A particle in a convex heptagon

The vertices are A(0, 0), B(2, 0), C(5, 3), D(5, 4), E(4, 5), F(1, 4) and G(0, 2). Bound the lowest eigenvalue λ of the continuum −∇² with hard walls.

Bounds are rounded outwards (lower ones down, upper ones up), and mean energies are rounded up. Gaps and errors come from the printed bounds.

Each side has a linear function d that vanishes on it, and a point's distance from it is d/|∇d|.

side | function | length | value at (2, 5/2) | length/distance
AB | d₁ = y | 2 | 5/2 | 4/5
BC | d₂ = y + 2 − x | 3√2 | 5/2 | 12/5
CD | d₃ = 5 − x | 1 | 3 | 1/3
DE | d₄ = 9 − x − y | √2 | 9/2 | 4/9
EF | d₅ = x + 11 − 3y | √10 | 11/2 | 20/11
FG | d₆ = 2x + 2 − y | √5 | 7/2 | 10/7
GA | d₇ = x | 2 | 2 | 1

The area is S = 16.5, the perimeter P = 16.055, and the last column adds up to Q = 8.2245. As 5d₂ + d₅ + 2d₆ = 25, the inradius is R ≤ 25/(5√2 + √10 + 2√5) ≤ 1.701. With j = 2.4048255… the first zero of J₀, the classical inequalities for convex regions give:

name | inequality | bound
Hersch | λ ≥ (π/2R)² | 0.8527
Makai | λ ≥ (πP/4S)² | 0.5840
Faber–Krahn | λ ≥ πj²/S | 1.101
Pólya–Szegő | λ ≤ j²Q/2S | 1.442
Pólya | λ ≤ (πP/2S)² | 2.337

Next, |∇ψ|² = (5/12)(∂xψ − ∂yψ)² + (1/20)(∂xψ + 3∂yψ)² + (2/15)(2∂xψ + ∂yψ)². The longest chords in these directions are (5/2)×(1, −1) (between F and (7/2, 3/2)), (13/8)×(1, 3) (between B and (29/8, 39/8)) and (5/2)×(2, 1) (between D and (0, 3/2)). On a chord t×v, the squared derivative along v costs at least π²/t², so λ ≥ π²(1/15 + 16/845 + 8/375) ≥ 1.055.

Barta's bound is the infimum of −∇²φ/φ for a positive φ. With φ = d₁^0.4 d₂^0.7 d₃^0.4 d₄^0.6 d₅^0.7 d₆^0.4 d₇^0.6 that ratio is

0.24/d₁² + 0.42/d₂² + 0.24/d₃² + 0.48/d₄² + 2.1/d₅² + 1.2/d₆² + 0.24/d₇² − 0.56/(d₁d₂) + 0.48/(d₁d₄) + 1.68/(d₁d₅) + 0.32/(d₁d₆) − 0.56/(d₂d₃) + 3.92/(d₂d₅) + 1.68/(d₂d₆) + 0.84/(d₂d₇) − 0.48/(d₃d₄) + 0.56/(d₃d₅) + 0.64/(d₃d₆) + 0.48/(d₃d₇) − 1.68/(d₄d₅) + 0.48/(d₄d₆) + 0.72/(d₄d₇) − 2.8/(d₅d₆) − 0.84/(d₅d₇) − 0.96/(d₆d₇).

Exact Bernstein coefficients on 17 triangles show it to be at least 0.874. At (2.1, 2.8), where d = (2.8, 2.7, 2.9, 4.1, 4.7, 3.4, 2.1), it is 0.8767. This bound is below Faber–Krahn's.

Crouzeix–Raviart elements prove λ₂ ≥ 2.41, so Temple's bound is mean − variance/(2.41 − mean). The trial states are d₁d₂d₃d₄d₅d₆d₇ times a polynomial. The mean energy and variance below belong to the polynomial that is best for Temple, and Rayleigh's upper bound has its own.

degree | terms | mean | variance | Temple | Rayleigh | gap/Rayleigh | time
0 | 1 | 1.417 | 0.811 | 0.600 | 1.417 | 58% | 7 ms
1 | 3 | 1.456 | 0.683 | 0.740 | 1.392 | 47% | 8 ms
2 | 6 | 1.422 | 0.5563 | 0.858 | 1.353 | 37% | 10 ms
4 | 15 | 1.406 | 0.425 | 0.982 | 1.336 | 26% | 20 ms
6 | 28 | 1.399 | 0.325 | 1.077 | 1.332 | 19% | 30 ms
8 | 45 | 1.402 | 0.274 | 1.130 | 1.3297 | 15% | 50 ms

Lehmann–Goerisch with 766 quintic finite-element functions gives 1.328459 ≤ λ ≤ 1.328464. Measured from the latter, Temple's error at degree 8 is about 160 times Rayleigh's. At G, with 153.4°, ψ grows as r^1.17, but these polynomials as r².